Matching powers in a factorization for a four-term power-law potential in three dimensions

(a) A particle in three dimensions has H = −∇² + V with V = 9r⁴/4 + 3r²/2 − 47r/4 − 3/r (ħ²/2m = 1). E₀ is its lowest energy with angular momentum ℓ = 2. Choose the factorization so as to cancel as much of V as possible. Does it give E₀ exactly?
(b) As in (a), with V = 9r⁴/4 + 3r² − 47r/4 − 6/r.
(c) As in (a), with V = 9r⁴/4 + 6r² − 47r/4 − 12/r.

Bounds are rounded outwards (lower ones down, upper ones up). Gaps and percentages come from the rounded numbers as printed.

(a) Writing ψ = r²Yf(r), with Y a spherical harmonic, makes f a radial function in 7 dimensions, with ∇²f = f″ + 6f′/r and weight r⁶.

For real W(r), integrating ‖f′ + Wf‖² by parts gives H = A†A + U, with A = d/dr + W and U = V + div W − W², where div W = W′ + 6W/r (it is enough to treat f that vanish near r = 0). As A†A ≥ 0, E₀ ≥ inf U, and a number lies under U if the difference can be written with no negative term. Take W = ar² + br + k, and cancel the coefficients in U of
  r⁴: 9/4 − a² = 0, take a = 3/2
  r³: −2ab = −3b = 0, so b = 0
  r²: −2ak − b² + 3/2 = 3/2 − 3k = 0, so k = 1/2

With W = 3r²/2 + 1/2,
  div W = 12r + 3/r and W² = 9r⁴/4 + 3r²/2 + 1/4
  U = r/4 − 1/4
  U + 1/4 = r/4 ≥ 0
so E₀ ≥ −1/4 = −0.25, though not with equality, as U isn't constant.

Upper bound. The mean energy of any trial state is at least E₀. The state f = e^(−a²r²/2) has ⟨rⁿ⁺²⟩/⟨rⁿ⟩ = (n + 7)/(2a²) and ⟨r⟩ = 16/(5√π·a), and kinetic energy 7a²/2. So ⟨H⟩ = 7a²/2 + 567/(16a⁴) + 21/(4a²) − 188/(5√π·a) − 16a/(5√π), which has a minimum near a = 1.57, and a = 8/5 gives E₀ ≤ 224/25 + 354375/65536 + 525/256 − 47/(2√π) − 128/(25√π) < 0.28.

So −0.25 ≤ E₀ ≤ 0.28, a gap of 6.2% of the kinetic energy (8.49). Numerically (uncertified) E₀ ≈ 0.045. On the same scale the lower bound misses it by 3.5%, and the upper by 2.8%.

(b) Take W = ar² + br + k, and cancel the coefficients in U of
  r⁴: 9/4 − a² = 0, take a = 3/2
  r³: −2ab = −3b = 0, so b = 0
  r²: −2ak − b² + 3 = 3 − 3k = 0, so k = 1

With W = 3r²/2 + 1,
  div W = 12r + 6/r and W² = 9r⁴/4 + 3r² + 1
  U = r/4 − 1
  U + 1 = r/4 ≥ 0
so E₀ ≥ −1, though not with equality, as U isn't constant.

It pays to cancel less. For W = 149r²/100 + r/50 + 101/100,
  div W = 298r/25 + 7/50 + 303/(50r) and W² = 22201r⁴/10000 + 149r³/2500 + 15051r²/5000 + 101r/2500 + 10201/10000
  U = 299r⁴/10000 − 149r³/2500 − 51r²/5000 + 81r/625 − 8801/10000 + 3/(50r)
  r(U + 3/4) = 299r⁵/10000 − 149r⁴/2500 − 51r³/5000 + 81r²/625 − 1301r/10000 + 3/50 = (r − 1)²[(r − 1)²(299r/10000 + 1/20) + r²/100 + 19r/625] + 6r/625 + 1/100 ≥ 0
so E₀ ≥ −3/4 = −0.75.

Upper bound. The state f = e^(−a²r²/2) has ⟨rⁿ⁺²⟩/⟨rⁿ⟩ = (n + 7)/(2a²) and ⟨r⟩ = 16/(5√π·a), and kinetic energy 7a²/2. So ⟨H⟩ = 7a²/2 + 567/(16a⁴) + 21/(2a²) − 188/(5√π·a) − 32a/(5√π), which has a minimum near a = 1.66, and a = 5/3 gives E₀ ≤ 175/18 + 45927/10000 + 189/50 − 564/(25√π) − 32/(3√π) < −0.651.

So −0.750 ≤ E₀ ≤ −0.651, a gap of 1.0% of the kinetic energy (9.59). Numerically (uncertified) E₀ ≈ −0.7251. On the same scale the lower bounds −1.000 and −0.750 miss it by 2.9% and 0.26%, and the upper by 0.77%.

(c) Take W = ar² + br + k, and cancel the coefficients in U of
  r⁴: 9/4 − a² = 0, take a = 3/2
  r³: −2ab = −3b = 0, so b = 0
  r²: −2ak − b² + 6 = 6 − 3k = 0, so k = 2

With W = 3r²/2 + 2,
  div W = 12r + 12/r and W² = 9r⁴/4 + 6r² + 4
  U = r/4 − 4
  U + 4 = r/4 ≥ 0
so E₀ ≥ −4, though not with equality, as U isn't constant.

It pays to cancel less. For W = 149r²/100 + 203/100,
  div W = 298r/25 + 609/(50r) and W² = 22201r⁴/10000 + 30247r²/5000 + 41209/10000
  U = 299r⁴/10000 − 247r²/5000 + 17r/100 − 41209/10000 + 9/(50r)
  r(U + 19/5) = 299r⁵/10000 − 247r³/5000 + 17r²/100 − 3209r/10000 + 9/50 = (r − 1)²(299r³/10000 + 299r²/5000 + 391r/10000 + 9/50) + 3r³/2500 + 21r²/2500 ≥ 0
so E₀ ≥ −19/5 = −3.8.

Upper bound. The state f = e^(−a²r²/2) has ⟨rⁿ⁺²⟩/⟨rⁿ⟩ = (n + 7)/(2a²) and ⟨r⟩ = 16/(5√π·a), and kinetic energy 7a²/2. So ⟨H⟩ = 7a²/2 + 567/(16a⁴) + 21/a² − 188/(5√π·a) − 64a/(5√π), which has a minimum near a = 1.90, and a = 15/8 gives E₀ ≤ 1575/128 + 1792/625 + 448/75 − 1504/(75√π) − 24/√π < −3.709.

So −3.800 ≤ E₀ ≤ −3.709, a gap of 0.72% of the kinetic energy (12.7). Numerically (uncertified) E₀ ≈ −3.7628. On the same scale the lower bounds −4.000 and −3.800 miss it by 1.9% and 0.29%, and the upper by 0.42%.